Testing six moments of three qubits

X, Y, Z are Pauli matrices. Does any state have these means?
  (a) ⟨X₁X₂⟩ = −0.6, ⟨X₁Z₃⟩ = −0.1, ⟨Y₁Y₂⟩ = −0.2, ⟨Y₂Y₃⟩ = 0.1, ⟨Z₁Z₂⟩ = −0.1, ⟨Z₂X₃⟩ = −0.8
  (b) ⟨X₁X₂⟩ = 0.4, ⟨X₁Z₃⟩ = 0, ⟨Y₁Y₂⟩ = −0.4, ⟨Y₂Y₃⟩ = −0.4, ⟨Z₁Z₂⟩ = 0.2, ⟨Z₂X₃⟩ = −0.2
  (c) ⟨X₁X₂⟩ = −0.1, ⟨X₁Z₃⟩ = 0.5, ⟨Y₁Y₂⟩ = −0.1, ⟨Y₂Y₃⟩ = −0.5, ⟨Z₁Z₂⟩ = −0.5, ⟨Z₂X₃⟩ = −0.3
  (d) ⟨X₁X₂⟩ = 0.1, ⟨X₁Z₃⟩ = −0.1, ⟨Y₁Y₂⟩ = −0.5, ⟨Y₂Y₃⟩ = −0.6, ⟨Z₁Z₂⟩ = 0.6, ⟨Z₂X₃⟩ = −1

(a) For A = x₁·X₁X₂ + x₂·Z₁Z₂ + x₃·Y₁Y₂ + x₄·Z₁X₃ + x₅·Y₁Y₃ with real x, every state has ⟨A†A⟩ = xᵀMx ≥ 0. Here Mᵢⱼ is the real part of ⟨Oᵢ†Oⱼ⟩, for the operators O in A:
  M₁₁ = 1; M₁₂ = −⟨Y₁Y₂⟩; M₁₃ = −⟨Z₁Z₂⟩; M₁₄ = 0; M₁₅ = 0
  M₂₂ = 1; M₂₃ = −⟨X₁X₂⟩; M₂₄ = ⟨Z₂X₃⟩; M₂₅ = 0
  M₃₃ = 1; M₃₄ = 0; M₃₅ = ⟨Y₂Y₃⟩
  M₄₄ = 1; M₄₅ = ⟨X₁Z₃⟩
  M₅₅ = 1
With the given numbers, M = [[1, 0.2, 0.1, 0, 0], [0.2, 1, 0.6, −0.8, 0], [0.1, 0.6, 1, 0, 0.1], [0, −0.8, 0, 1, −0.1], [0, 0, 0.1, −0.1, 1]]. No principal 2 × 2 minor is negative. Completing squares,
  10xᵀMx = (1/10)(10x₁ + 2x₂ + x₃)² + (1/10)(−8x₂ + 10x₄ − x₅)² + (1/80)(16x₂ + 29x₃ − 4x₅)² + (1/3880)(49x₃ + 194x₅)² − (1911/1552)x₃².

The squared forms are independent, so a negative coefficient makes xᵀMx negative for some x, and no state has these means. For example, A = X₁X₂ − 5Z₁Z₂ + 3Y₁Y₂ − 4Z₁X₃ − Y₁Y₃ demands 52 + 10⟨Y₁Y₂⟩ − 6⟨Z₁Z₂⟩ + 30⟨X₁X₂⟩ + 40⟨Z₂X₃⟩ − 6⟨Y₂Y₃⟩ + 8⟨X₁Z₃⟩ ≥ 0, but 52 + 10·(−0.2) − 6·(−0.1) + 30·(−0.6) + 40·(−0.8) − 6·0.1 + 8·(−0.1) = −0.8.

(b) With the given numbers, M = [[1, 0.4, −0.2, 0, 0], [0.4, 1, −0.4, −0.2, 0], [−0.2, −0.4, 1, 0, −0.4], [0, −0.2, 0, 1, 0], [0, 0, −0.4, 0, 1]]. Completing squares,
  5xᵀMx = (1/5)(−x₂ + 5x₄)² + (1/5)(−2x₃ + 5x₅)² + (1/5)(5x₁ + 2x₂ − x₃)² + (4/25)(5x₂ − 2x₃)² + (84/25)x₃².

No square has a negative coefficient, which proves nothing by itself. But the means are those of |↑↑↑⟩ + |↑↑↓⟩ − 2|↑↓↑⟩ − 2|↓↑↓⟩ + |↓↓↑⟩ + 3|↓↓↓⟩ (with Z = 1 on ↑), of squared norm 20.

(c) With the given numbers, M = [[1, 0.1, 0.5, 0, 0], [0.1, 1, 0.1, −0.3, 0], [0.5, 0.1, 1, 0, −0.5], [0, −0.3, 0, 1, 0.5], [0, 0, −0.5, 0.5, 1]]. Completing squares,
  10xᵀMx = (5/2)(−x₃ + x₄ + 2x₅)² + (1/10)(10x₁ + x₂ + 5x₃)² + (1/20)(x₂ + 10x₃ + 5x₄)² + (1/100)(−13x₂ + 25x₄)² + (204/25)x₂².

The means pass, and are those of 2|↑↑↑⟩ + |↑↑↓⟩ + |↑↓↑⟩ + 3|↑↓↓⟩ + 2|↓↑↑⟩ − |↓↑↓⟩, of squared norm 20.

(d) With the given numbers, M = [[1, 0.5, −0.6, 0, 0], [0.5, 1, −0.1, −1, 0], [−0.6, −0.1, 1, 0, −0.6], [0, −1, 0, 1, −0.1], [0, 0, −0.6, −0.1, 1]]. Completing squares,
  10xᵀMx = (1/10)(10x₁ + 5x₂ − 6x₃)² + (1/10)(−10x₂ + 10x₄ − x₅)² + (1/40)(5x₂ + 16x₃ − 15x₅)² + (1/6840)(35x₂ + 171x₅)² − (565/171)x₂².

No state has these means: A = X₁X₂ − 2Z₁Z₂ − 2Z₁X₃ demands 9 + 4⟨Y₁Y₂⟩ + 8⟨Z₂X₃⟩ ≥ 0, but 9 + 4·(−0.5) + 8·(−1) = −1.